Three-index conditions on a few orbitals: CHSBr, (6e, 6o)

The model geometry is planar Cs, with these bond lengths in Å: C–S 1.60; C–Br 1.89; C–H 1.10. Angles: Br–C–S 126°, H–C–S 125°. H is the Coulomb Hamiltonian of 6 electrons in the 6 natural orbitals of a ¹A′ CASSCF/cc-pVDZ solution, with 26 inner orbitals (20 a′, 6 a″) kept full. This finite model is defined by its integrals in double precision, and its lower bounds say nothing about the continuum.

Orbitals (Cs labels; main atomic weights):
1 (a′): σ(C–S); S 3p 50%, C 2p 33%
2 (a′): σ(C–Br); Br 4p 54%, C 2p 31%
3 (a″): π(C–S); S 3p 57%, C 2p 42%
4 (a″): π*(C–S); C 2p 54%, S 3p 41%
5 (a′): σ*(C–Br); Br 4p 35%, C 2p 24%, C 2s 23%
6 (a′): σ*(C–S); C 2p 36%, S 3p 35%

The determinant Φ with occupations |222000⟩ lies at −3008.3301 hartree. E is H's lowest singlet eigenvalue, in millihartree (mEh) from there, and −E will be called the correlation energy. On which orbitals must T1 and T2′ be imposed to mend the DQG lower bound?

Energy bounds are rounded outwards (lower ones down, upper ones up). The gaps and percentages that follow come from the printed numbers.

⟨H⟩ is linear in the one- and two-electron density matrices (the moments), so its minimum under conditions that every state obeys is a lower bound, here certified in interval arithmetic. The minimizing moments are called the optimum. With annihilators a, occupations n = a†a and their total N, ⟨B†B⟩ ≥ 0 for any linear combination B of monomials aa (D), a†a† (Q) or a†a (G). For aaa (T1) or a†aa (T2), the three-electron terms cancel in ⟨B†B + BB†⟩ ≥ 0. T2′ is ⟨B†B + CC†⟩ ≥ 0, where C is of type a†aa and B adds single annihilators to it. The moments are spin-invariant, and obey the sum rules ⟨X(N − 6)⟩ = ⟨XS_z⟩ = 0 for X = 1 or a†a.

Full CI (95 ¹A′ functions) gives a state Ψ with the leading weights |222000⟩ 0.934, |220200⟩ 0.029, |202020⟩ 0.0092, |121101⟩ 0.0092, |211110⟩ 0.0035, |022002⟩ 0.0031 and occupations 1.975, 1.969, 1.922, 0.079, 0.032, 0.024. Ψ proves E ≤ −82.086 and is numerically exact, so a lower bound's gap to that is its own slack. DQG gives E ≥ −87.35 in 0.06 s, a gap of 5.264 mEh, or 6.4% of the correlation energy.

Restricted to k orbitals, T1 and T2′ are matrices with one row for each operator, or k(2k² − k + 1) spin-adapted rows. The DQG optimum, with (uncertified) occupations 1.972, 1.965, 1.913, 0.087, 0.036, 0.027, violates them by over 10⁻⁵ on 1 of the 15 pairs, 17 of the 20 triples and 15 of the 15 quadruples of orbitals. An eigenvalue is the least value of a condition's mean square over B with coefficients of norm 1. Each line below adds the conditions on one of the most violated sets to DQG, or on all sets of a size at once, as separate matrices.
orbitals | rows | lowest eigenvalue | E ≥ | DQG gap closed
{2,4} | 14 | −0.0020 | −87.31 | 0.8%
{1,2,4} | 48 | −0.0031 | −87.26 | 1.7%
{3,4,5} | 48 | −0.0028 | −87.23 | 2.3%
{1,5,6} | 48 | −0.0027 | −87.24 | 2.1%
{1,2,5,6} | 116 | −0.0064 | −85.61 | 33%
{2,3,4,5} | 116 | −0.0050 | −86.91 | 8.4%
{1,3,4,5} | 116 | −0.0046 | −86.98 | 7.0%
{1,2,4,5} | 116 | −0.0036 | −86.91 | 8.4%
all pairs | 210 | – | −87.31 | 0.8%
all triples | 960 | – | −86.59 | 14%
all quadruples | 1740 | – | −84.96 | 45%

Now grow the best of those quadruples, 1 [σ(C–S)], 2 [σ(C–Br)], 5 [σ*(C–Br)] and 6 [σ*(C–S)], by adding each time the orbital that exposes the lowest eigenvalue. The DQG optimum violates T1 on the set. Take B₁ = a₅↓a₅↑a₁↑ and B₂ = a₆↑a₅↓a₁↑ (braces are anticommutators).
rounded mean of | Ψ | DQG
{B₁†, B₁} = n₁↑n₅↑n₅↓ + (1−n₁↑)(1−n₅↑)(1−n₅↓) = 1 − n₁↑ − n₅↑ − n₅↓ + n₁↑n₅↑ + n₁↑n₅↓ + n₅↑n₅↓ | 0.0184 | 0.0153
{B₂†, B₂} = n₁↑n₅↓n₆↑ + (1−n₁↑)(1−n₅↓)(1−n₆↑) | 0.0035 | 0.0003
{B₁†, B₂} = −[n₁↑n₅↓ − (1−n₁↑)(1−n₅↓)]a†₅↑a₆↑ = (1 − n₁↑ − n₅↓)a†₅↑a₆↑ | −0.0063 | −0.0061
In the last column the cross term's size exceeds the Cauchy–Schwarz limit √(0.0153×0.0003) = 0.0021. For B = B₁ + 2B₂, ⟨B†B + BB†⟩ = 0.0153 + 4×0.0003 − 4×0.0061 = −0.0079, against 0.0072 in Ψ.
The DQG optimum violates T2′ on the set. Take B₁ = a†₂↓a₆↑a₂↑ and B₂ = a†₂↓a₆↑a₁↑.
rounded mean of | Ψ | DQG
{B₁†, B₁} = n₂↑(1−n₂↓)n₆↑ + (1−n₂↑)n₂↓(1−n₆↑) = n₂↓ − n₂↑n₂↓ + n₂↑n₆↑ − n₂↓n₆↑ | 0.0034 | 0.0023
{B₂†, B₂} = n₁↑(1−n₂↓)n₆↑ + (1−n₁↑)n₂↓(1−n₆↑) | 0.0040 | 0.0009
{B₁†, B₂} = [(1−n₂↓)n₆↑ − n₂↓(1−n₆↑)]a†₂↑a₁↑ = −(n₂↓ − n₆↑)a†₂↑a₁↑ | −0.0032 | −0.0036
In the last column the cross term's size exceeds the Cauchy–Schwarz limit √(0.0023×0.0009) = 0.0014. For B = B₁ + B₂, ⟨B†B + BB†⟩ = 0.0023 + 0.0009 − 2×0.0036 = −0.0040, against 0.0010 in Ψ. With 116 rows on {1,2,5,6} (0.2 s), E ≥ −85.61: 33% of the DQG gap is closed.

Adding orbital 3 or 4 would expose an eigenvalue of −0.0028 or −0.0030, so 4 [π*(C–S)] is next. The previous optimum violates T1 on the enlarged set. Take B₁ = a₆↑a₄↓a₂↑ and B₂ = a₅↑a₄↓a₂↑.
rounded mean of | Ψ | optimum
{B₁†, B₁} = n₂↑n₄↓n₆↑ + (1−n₂↑)(1−n₄↓)(1−n₆↑) = 1 − n₂↑ − n₄↓ − n₆↑ + n₂↑n₄↓ + n₂↑n₆↑ + n₄↓n₆↑ | 0.0152 | 0.0128
{B₂†, B₂} = n₂↑n₄↓n₅↑ + (1−n₂↑)(1−n₄↓)(1−n₅↑) | 0.0034 | 0.0013
{B₁†, B₂} = [n₂↑n₄↓ − (1−n₂↑)(1−n₄↓)]a†₆↑a₅↑ = −(1 − n₂↑ − n₄↓)a†₆↑a₅↑ | −0.0056 | −0.0063
In the last column the cross term's size exceeds the Cauchy–Schwarz limit √(0.0128×0.0013) = 0.0041. For B = B₁ + 2B₂, ⟨B†B + BB†⟩ = 0.0128 + 4×0.0013 − 4×0.0063 = −0.0072, against 0.0064 in Ψ.
The previous optimum violates T2′ on the enlarged set. Take B₁ = a†₄↓a₅↑a₁↑ and B₂ = a†₄↓a₆↑a₁↑.
rounded mean of | Ψ | optimum
{B₁†, B₁} = n₁↑(1−n₄↓)n₅↑ + (1−n₁↑)n₄↓(1−n₅↑) = n₄↓ − n₁↑n₄↓ + n₁↑n₅↑ − n₄↓n₅↑ | 0.0150 | 0.0137
{B₂†, B₂} = n₁↑(1−n₄↓)n₆↑ + (1−n₁↑)n₄↓(1−n₆↑) | 0.0030 | 0.0023
{B₁†, B₂} = [n₁↑(1−n₄↓) − (1−n₁↑)n₄↓]a†₅↑a₆↑ = (n₁↑ − n₄↓)a†₅↑a₆↑ | 0.0053 | 0.0062
In the last column the cross term's size exceeds the Cauchy–Schwarz limit √(0.0137×0.0023) = 0.0056. For B = B₁ − 2B₂, ⟨B†B + BB†⟩ = 0.0137 + 4×0.0023 − 4×0.0062 = −0.0019, against 0.0058 in Ψ. With 230 rows on {1,2,4,5,6} (0.2 s), E ≥ −85.00: 45% of the DQG gap is closed.

Orbital 3 [π(C–S)] comes last. The previous optimum violates T1 on the enlarged set. Take B₁ = a₆↓a₄↑a₁↑, B₂ = a₅↑a₄↑a₂↓ and B₃ = a₄↓a₄↑a₃↑.
rounded mean of | Ψ | optimum
{B₁†, B₁} = n₁↑n₄↑n₆↓ + (1−n₁↑)(1−n₄↑)(1−n₆↓) = 1 − n₁↑ − n₄↑ − n₆↓ + n₁↑n₄↑ + n₁↑n₆↓ + n₄↑n₆↓ | 0.0090 | 0.0087
{B₂†, B₂} = n₂↓n₄↑n₅↑ + (1−n₂↓)(1−n₄↑)(1−n₅↑) | 0.0031 | 0.0036
{B₃†, B₃} = n₃↑n₄↑n₄↓ + (1−n₃↑)(1−n₄↑)(1−n₄↓) | 0.0011 | 0.0013
{B₁†, B₂} = [n₄↑ + (1−n₄↑)]a†₁↑a†₆↓a₅↑a₂↓ = a†₁↑a†₆↓a₅↑a₂↓ | 0.0012 | 0.0013
{B₁†, B₃} = [n₄↑ + (1−n₄↑)]a†₁↑a†₆↓a₄↓a₃↑ = a†₁↑a†₆↓a₄↓a₃↑ | 0.0019 | 0.0028
{B₂†, B₃} = [n₄↑ + (1−n₄↑)]a†₂↓a†₅↑a₄↓a₃↑ = a†₂↓a†₅↑a₄↓a₃↑ | −0.0003 | −0.0024
For B = B₁ − B₂ − 2B₃, the last column gives ⟨B†B + BB†⟩ = 0.0087 + 0.0036 + 4×0.0013 − 2×0.0013 − 4×0.0028 − 4×0.0024 = −0.0059, against 0.0053 in Ψ.
The previous optimum violates T2′ on the enlarged set. Take B₁ = a†₄↓a₆↑a₂↑, B₂ = a†₂↓a₃↑a₂↑ and B₃ = a†₄↓a₅↑a₂↑.
rounded mean of | Ψ | optimum
{B₁†, B₁} = n₂↑(1−n₄↓)n₆↑ + (1−n₂↑)n₄↓(1−n₆↑) = n₄↓ − n₂↑n₄↓ + n₂↑n₆↑ − n₄↓n₆↑ | 0.0077 | 0.0103
{B₂†, B₂} = n₂↑(1−n₂↓)n₃↑ + (1−n₂↑)n₂↓(1−n₃↑) | 0.0019 | 0.0023
{B₃†, B₃} = n₂↑(1−n₄↓)n₅↑ + (1−n₂↑)n₄↓(1−n₅↑) | 0.0017 | 0.0020
{B₁†, B₂} = [n₂↑ + (1−n₂↑)]a†₂↓a†₆↑a₄↓a₃↑ = a†₂↓a†₆↑a₄↓a₃↑ | 0.0002 | −0.0007
{B₁†, B₃} = [n₂↑(1−n₄↓) − (1−n₂↑)n₄↓]a†₆↑a₅↑ = (n₂↑ − n₄↓)a†₆↑a₅↑ | −0.0029 | −0.0036
{B₂†, B₃} = [n₂↑ + (1−n₂↑)]a†₃↑a†₄↓a₅↑a₂↓ = a†₃↑a†₄↓a₅↑a₂↓ | −0.0003 | −0.0024
For B = B₁ + 2B₂ + 2B₃, the last column gives ⟨B†B + BB†⟩ = 0.0103 + 4×0.0023 + 4×0.0020 − 4×0.0007 − 4×0.0036 − 8×0.0024 = −0.0089, against 0.0089 in Ψ. With 402 rows on {1,2,3,4,5,6} (0.6 s), E ≥ −82.378: 94% of the DQG gap is closed, and 0.292 mEh (0.36% of the correlation energy) is left.

Leaving one orbital out loses part of the full gain, from DQG to T1 and T2′ on all orbitals:
orbital | occupation in Ψ | E ≥ | share of the full gain lost
1 [σ(C–S)] | 1.975 | −85.40 | 61%
2 [σ(C–Br)] | 1.969 | −85.69 | 67%
3 [π(C–S)] | 1.922 | −85.00 | 53%
4 [π*(C–S)] | 0.079 | −85.02 | 53%
5 [σ*(C–Br)] | 0.032 | −86.00 | 73%
6 [σ*(C–S)] | 0.024 | −85.43 | 61%